The hyperfine ground state of a vacancy with 15 nuclei

A spin 1/2, S₁, has H = Σ A S₁·I (model values, MHz) with 3 × ¹⁴N (I = 1, A = 8), 3 × ¹¹B (I = 3/2, A = 3), 6 × ¹⁴N (I = 1, A = −6) and 3 × ¹⁴N (I = 1, A = −10). Bound the lowest energy E₀.

Bounds are rounded outwards (lower ones down, upper ones up), term by term in the sums for δ. Errors come from the printed bounds.

E₀ is at least the sum of the minima of H's parts, and for spins a ≤ b a dot product lies between −a(b+1) and ab. Nucleus by nucleus, E₀ ≥ −3×8×(1/2)×(1 + 1) − 3×3×(1/2)×(3/2 + 1) − 6×6×(1/2)×1 − 3×10×(1/2)×1 = −68.25.

Call the groups' total spins S₂ to S₅. A star of bonds has no sign problem, so by Perron–Frobenius the ground state has each at its largest size, K = 3×1 = 3 for S₂, 3×3/2 = 9/2 for S₃, 6×1 = 6 for S₄ and 3×1 = 3 for S₅. Lieb–Mattis gives its total spin, S = |3 + 9/2 − 6 − 3 − 1/2| = 2. The collinear state gives E₀ ≤ −(1/2)×(8×3 + 3×9/2 + 6×6 + 10×3) = −51.75, and group by group E₀ ≥ −8×(1/2)×(3 + 1) − 3×(1/2)×(9/2 + 1) − 6×(1/2)×6 − 10×(1/2)×3 = −57.25.

Slice the couplings into nested layers, each with one coupling to a sum of spins S(…):
  5 S₁·S₂ ≥ −5×(1/2)×(3 + 1) = −10
  3 S₁·S(2,3) ≥ −3×(1/2)×(15/2 + 1) = −12.75
  −6 S₁·S₄ ≥ −6×(1/2)×6 = −18
  −10 S₁·S₅ ≥ −10×(1/2)×3 = −15
So E₀ ≥ −55.75.

The negative couplings give at least −33, and the positive ones can be treated better. For spin 1/2 and A > 0 the ground state has every group up and the central spin down, mixed with single flip-flops. Its energy is −ΣAK/2 − δ, where the secular equation reads δ = Σ A²K/(2ΣAK + 2δ − A). Here 2ΣAK = 75 and A²K = 8²×3 = 192, 3²×9/2 = 40.5. The right side falls with δ, so upper and lower bounds alternate, starting from half the largest A:
  δ ≤ 4 gives δ ≥ 192/75 + 40.5/80 ≥ 2.56 + 0.506 = 3.066
  δ ≥ 3.066 gives δ ≤ 192/73.132 + 40.5/78.132 ≤ 2.626 + 0.519 = 3.145
  δ ≤ 3.145 gives δ ≥ 192/73.29 + 40.5/78.29 ≥ 2.6197 + 0.5173 = 3.137
  δ ≥ 3.137 gives δ ≤ 192/73.274 + 40.5/78.274 ≤ 2.6204 + 0.5175 = 3.1379
So E₀ ≥ −33 − (75/4 + 3.1379) = −54.8879.

From above, couple spins of sizes a and b to c (a ⊗ b → c), step by step. In a coupled state Sᵢ acts as gᵢS(X) (projection theorem), with g = 1 at first. Joining X to Y adds the energy G times the product S(X)·S(Y), where G = Σ A gᵢgⱼ over the bonds between them:
  Align S(1,4,5) to 19/2: g = 1/19 for spin 1/2, 6/19 for spin 3 and 12/19 for spin 6, inner bonds −6×3 − 10×1.5 = −33.
  Align S(2,3) to 15/2: g = 2/5 for spin 3 and 3/5 for spin 9/2.
  S(1,4,5) with S(2,3), 19/2 ⊗ 15/2 → 2: product (6 − 99.75 − 63.75)/2 = −78.75, G = 8×(1/19)×(2/5) + 3×(1/19)×(3/5) = 5/19, energy −1575/76.
So E₀ ≤ −33 − 1575/76 = −4083/76, with S = 2.

Diagonalizing 826 states certifies −54.150 ≤ E₀ ≤ −54.149 MHz. Measured from the upper end, and relative to the 2.399 that it gains below the collinear state, the errors are 588% for nuclei, 129% for groups, 67% for layers, 31% for δ and 18% for the coupled state. At total Sᶻ = 2, ⟨Sᶻ⟩ ≈ 0.339 for S₁, −1.991 for S₂, −2.997 for S₃, 4.479 for S₄ and 2.170 for S₅.